Ising model on the square lattice, with J₁, J₂, J₄ and J₆

The infinite square lattice consists of the integer points (x, y), with metric R² = x² + y². Each site has a spin σ = ±1, and H = Σ J σᵢσⱼ, counting each pair once, with couplings labelled by symmetry class.

class | R² | example | pairs per site
1 | 1 | (0,0) to (1,0) | 2
2 | 2 | (0,0) to (1,1) | 2
4 | 5 | (0,0) to (2,1) | 4
6 | 9 | (0,0) to (3,0) | 2

Bound the ground-state energy per site, E₀, for (J₁, J₂, J₄, J₆) = (−3, −1, 1, 1), (8, 2, −1, −1), (−3, 2, −2, 3) and (8, 9, −3, −7).

With spatial averages C = ⟨σᵢσⱼ⟩, the energy per site is E = 2J₁C₁ + 2J₂C₂ + 4J₄C₄ + 2J₆C₆. An inequality that holds in every state of a small cluster can be averaged over all the cluster's symmetry images. That makes it a linear constraint on these moments in any configuration, periodic or not. Below, a, b, c, … are the values on a cluster's sites, in order, and brackets give the classes of their pairs. Each step adds a constraint that the last optimum violates, and minimizes E again. The steps were picked from a wider search, with the final certificate known.

For (−3, −1, 1, 1), E = −6C₁ − 2C₂ + 4C₄ + 2C₆. Term by term, E ≥ −14 at the moments (C₁, C₂, C₄, C₆) = (1, 1, −1, −1).
On the triangle a (0,0), b (1,0), c (2,1) [ab in class 1; bc in 2; ac in 4], ⟨(a−b+c)²⟩ = 3 − 2C₁ − 2C₂ + 2C₄ ≥ 1, as the sum is odd, so L₁ = 1 − C₁ − C₂ + C₄ ≥ 0. It was −2 at the last optimum; now linear programming gives E ≥ −10 at (1, −1, −1, −1).
On the right triangle a (0,0), b (1,0), c (0,1) [ab, ac in 1; bc in 2], (b+c−a)² ≥ 1 gives L₂ = 1 − 2C₁ + C₂ ≥ 0. It was −2; now E ≥ −22/3 at (1/3, −1/3, −1, −1).
On (0,0), (3,0), (1,1) [ac in 2; bc in 4; ab in 6], (a+b+c)² ≥ 1 gives L₃ = 1 + C₂ + C₄ + C₆ ≥ 0. It was −4/3; now E ≥ −34/5 at (3/5, 1/5, −1/5, −1).
On the straight row a (2,0), b (1,0), c (0,0), d (−1,0) [ab, bc, cd in 1; da in 6], one of a = b, b = c, c = d, d ≠ a must fail. Their failure rates obey 3(1 − C₁)/2 + (1 + C₆)/2 ≥ 1, or L₄ = 2 − 3C₁ + C₆ ≥ 0. It was −4/5; now E ≥ −6 at (1/2, 0, −1/2, −1/2).
The certificate is E + 6 = 3L₁ + L₃ + L₄, in which no term is negative. From above, a search of periodic cells suggests σ = −1 only where x − y ≡ 0, 1, 2 mod 6 (6-site cell). Per cell 4 of 12, 4 of 12, 16 of 24 and 12 of 12 pairs are antiparallel, and the moments are (1/3, 1/3, −1/3, −1), so E₀ = −6.
Relative to the ordering energy (a uniformly random configuration’s energy minus this one’s), 6, the gap went 133%, 67%, 22%, 13%, 0, and dropping one constraint reopens it to 67% (L₁), 22% (L₃) or 13% (L₄). The simpler choice of σ = −1 only where y ≡ 0, 1 mod 4 (4-site cell) has moments (1/2, 0, −1/2, 1/2), so the certificate's nonzero terms are L₃ = 1 and L₄ = 1, and it lies 1 + 1 = 2 above the lower bound.

For (8, 2, −1, −1), E = 16C₁ + 4C₂ − 4C₄ − 2C₆. With L₁ to L₄, E ≥ −26 at (−1, −1, 1, 1).
On the sites of L₂, (a+b+c)² ≥ 1 gives L₅ = 1 + 2C₁ + C₂ ≥ 0. It was −2; now E ≥ −18 at (−1, 1, 1, 1).
On the sites of L₁, (a+b−c)² ≥ 1 gives L₆ = 1 + C₁ − C₂ − C₄ ≥ 0. It was −2; now E ≥ −38/3 at (−1/3, −1/3, 1, 1).
On the sites of L₃, (a−b+c)² ≥ 1 gives L₇ = 1 + C₂ − C₄ − C₆ ≥ 0. It was −4/3; now E ≥ −58/5 at (−3/5, 1/5, 1/5, 1).
On the straight row a (2,0), b (−1,0), c (0,0), d (1,0) [bc, cd, da in 1; ab in 6], one of a = b, b ≠ c, c ≠ d, d ≠ a must fail. Their failure rates obey (1 − C₆)/2 + 3(1 + C₁)/2 ≥ 1, or L₈ = 2 + 3C₁ − C₆ ≥ 0. It was −4/5; now E ≥ −11 at (−1/2, 0, 1/2, 1/2).
On a (0,−1), b (−2,0), c (0,0), d (1,0), e (0,1) [ac, cd, ce in 1; ad, de in 2; ae, bc in a further class 3, with R² = 4; ab, be in 4; bd in 6], ⟨(a−b+c+d+e)²⟩ = 5 + 6C₁ + 4C₂ − 4C₄ − 2C₆ ≥ 1, so L₉ = 2 + 3C₁ + 2C₂ − 2C₄ − C₆ ≥ 0. It was −1; now E ≥ −10 at (−3/5, 1/5, 1/5, 1/5).
On a (1,−1), b (−1,0), c (0,0), d (2,0), e (0,1), f (1,1), g (2,1), k (0,2), l (1,2), add these lines, whose means follow the arrows:
  3ef + 2(fg + fl) + bc + ce + ek + kl → 11C₁
  ad + el + fk − (ac + df) → C₂
  −(ab + ae + bk + de + dl) → −5C₄
  −(al + bd) → −2C₆
  2eg − (af + cd) → 0, in class 3
Over 2⁹ states the least sum is −7, so L₁₀ = 7 + 11C₁ + C₂ − 5C₄ − 2C₆ ≥ 0. It was −4/5; now E ≥ −122/13 at (−7/13, 1/13, 1/13, 5/13).
On a (0,−1), b (0,0), c (1,0), d (2,0), e (1,1), f (2,1), g (0,2) [ab, bc, cd, ce, df, ef in 1; ac, be, cf, de, eg in 2; bd, bg in 3; ad, ae, bf, cg, fg in 4; af, dg in a further class 5, with R² = 8; ag in 6], ⟨(a+b+c+d+e+f−g)²⟩ = 7 + 12C₁ + 6C₂ + 2C₄ − 2C₆ ≥ 1, so L₁₁ = 3 + 6C₁ + 3C₂ + C₄ − C₆ ≥ 0. It was −4/13; now E ≥ −28/3 at (−2/3, 1/3, 0, 0).
The certificate is E + 28/3 = (7/3)L₅ + (1/6)L₆ + (5/6)L₁₀ + (1/3)L₁₁. Take σ = −1 only where 3x + 2y ≡ 0, 1, 2 mod 6 (6-site cell). Per cell 10 of 12, 4 of 12, 12 of 24 and 6 of 12 pairs are antiparallel, which matches the optimum, so E₀ = −28/3.
Relative to the ordering energy, 28/3, the gap went 179%, 93%, 36%, 24%, 18%, 7.1%, 0.55%, 0, and dropping one constraint reopens it to 11% (L₅), 7.1% (L₁₀) or 0.55% (L₁₁). Dropping just L₆ costs nothing. For general couplings the multipliers are (J₁ + 4J₂ − 6J₄ + 15J₆)/3 on L₅, (7J₁ − 14J₂ + 18J₄ + 9J₆)/6 on L₆, (2J₂ − J₁ − 6J₄ − 3J₆)/6 on L₁₀ and (J₁ − 2J₂ + 6J₄ − 3J₆)/3 on L₁₁. Varying J₂ alone, the proof holds for 1/4 ≤ J₂ ≤ 29/14.

For (−3, 2, −2, 3), E = −6C₁ + 4C₂ − 8C₄ + 6C₆. With L₁ to L₁₁, E ≥ −124/7 at (1/7, −5/7, 1, −1).
On (0,0), (2,1), (1,2) [bc in 2; ab, ac in 4], (b+c−a)² ≥ 1 gives L₁₂ = 1 + C₂ − 2C₄ ≥ 0. It was −12/7; now E ≥ −12 at (1/3, −1/3, 1/3, −1).
On a (0,−1), b (−1,0), c (1,0), d (2,0), e (0,1), f (1,1) [cd, cf, ef in 1; ab, ac, be, ce, df in 2; ae, bc in 3; ad, af, bf, de in 4; bd in 6], ⟨(b+2d+f−a−c−e)²⟩ = 9 − 8C₁ + 4C₂ − 8C₄ + 4C₆ ≥ 1, so L₁₃ = 2 − 2C₁ + C₂ − 2C₄ + C₆ ≥ 0. It was −2/3; now E ≥ −10 at (0, −1/3, 1/3, −1).
On a (−1,0), b (0,0), c (1,0), d (2,0), e (−1,1), f (0,1), g (1,1), k (2,1), l (0,2), m (1,2), o (2,2), add:
  −(bc + bf + cd + cg + dk + ef + fg + fl + gk + gm + ko + lm + mo) − 5ab → −18C₁
  bg + cf + ck + dg + fm + gl + go + km → 8C₂
  −(al + bk + bm + cl + co + df + fo + kl) − 2dm → −10C₄
  7ad + ek → 8C₆
  bl + cm + do + lo − 4bd → 0, in class 3
  bo − am → 0, in class 5
Over 2¹¹ states the least sum is −12, so L₁₄ = 6 − 9C₁ + 4C₂ − 5C₄ + 4C₆ ≥ 0. It was −1, but (0, 1/3, 2/3, −1) still reaches −10.
On the sites of L₃, (a+b−c)² ≥ 1 gives L₁₅ = 1 − C₂ − C₄ + C₆ ≥ 0. It was −1; now E ≥ −28/3 at (−1/9, −1/3, 1/3, −1).
The certificate is E + 28/3 = 2L₁₂ + (2/3)L₁₄ + (2/3)L₁₅ + (8/3)(1 + C₆). Take σ = −1 only at (0,−1), (1,−1), (−1,0), (0,0), (0,1), (1,1), (2,1), (−1,2), (1,3), with periods (3,3), (3,−3) (18-site 3√2×3√2 cell). Per cell 20 of 36, 24 of 36, 24 of 72 and 36 of 36 pairs are antiparallel, which matches the optimum, so E₀ = −28/3.
Relative to the ordering energy, 28/3, the gap went 90%, 29%, 7.1%, 7.1%, 0, and dropping one constraint reopens it to 11% (L₁₂), 7.1% (L₁₄) or 7.1% (L₁₅). As C₂ = −1/3 + (1/3)L₁₂ − (2/3)L₁₅ + (2/3)(1 + C₆), any configuration within ε of E₀ has −1/3 − ε ≤ C₂ ≤ −1/3 + (1/4)ε.

For (8, 9, −3, −7), E = 16C₁ + 18C₂ − 12C₄ − 14C₆. With L₁ to L₁₅, E ≥ −58/3 at (−1/3, 0, 0, 1).
On the sites of L₁₄, add:
  5ab + 2(cd + cg + gm) + ae + bc + bf + dk + ef + fg + fl + gk + lm + mo → 21C₁
  2dg + be + bg + cf + ck + el + fm + gl + go + km → 11C₂
  2dm + al + bm + cl + co + df + fo − ag → 7C₄
  −ek − 7ad → −8C₆
  2cm + bl + do + lo − ac − 4bd → 0, in class 3
  bo − am → 0, in class 5
  eo − ak → 0, in a further class 7, with R² = 10
Over 2¹¹ states the least sum is −13, so L₁₆ = 13 + 21C₁ + 11C₂ + 7C₄ − 8C₆ ≥ 0. It was −2; now E ≥ −56/3 at (−1/3, 1/9, 1/9, 1).
The certificate is E + 56/3 = (25/3)L₇ + 3L₉ + (1/3)L₁₆. Take σ = +1 only at (0,0), (2,0), (1,1), (0,2), with periods (3,0), (0,3) (9-site 3×3 cell). Per cell 12 of 18, 8 of 18, 16 of 36 and 0 of 18 pairs are antiparallel, which matches the optimum, so E₀ = −56/3.
Relative to the ordering energy, 56/3, the gap went 3.6%, 0, and dropping one constraint reopens it to 32% (L₇), 8.5% (L₉) or 3.6% (L₁₆). For general couplings the multipliers are (7J₂ + 2J₄ − 4J₁)/3 on L₇, (6J₁ − 7J₂ − 14J₄)/9 on L₉, (J₂ + 2J₄)/9 on L₁₆ and (6J₁ − 22J₂ − 8J₄ − 18J₆)/9 on (1 − C₆). Varying J₆ alone, the proof holds for J₆ ≤ −7.

The searches whose results were kept took 0.9 s.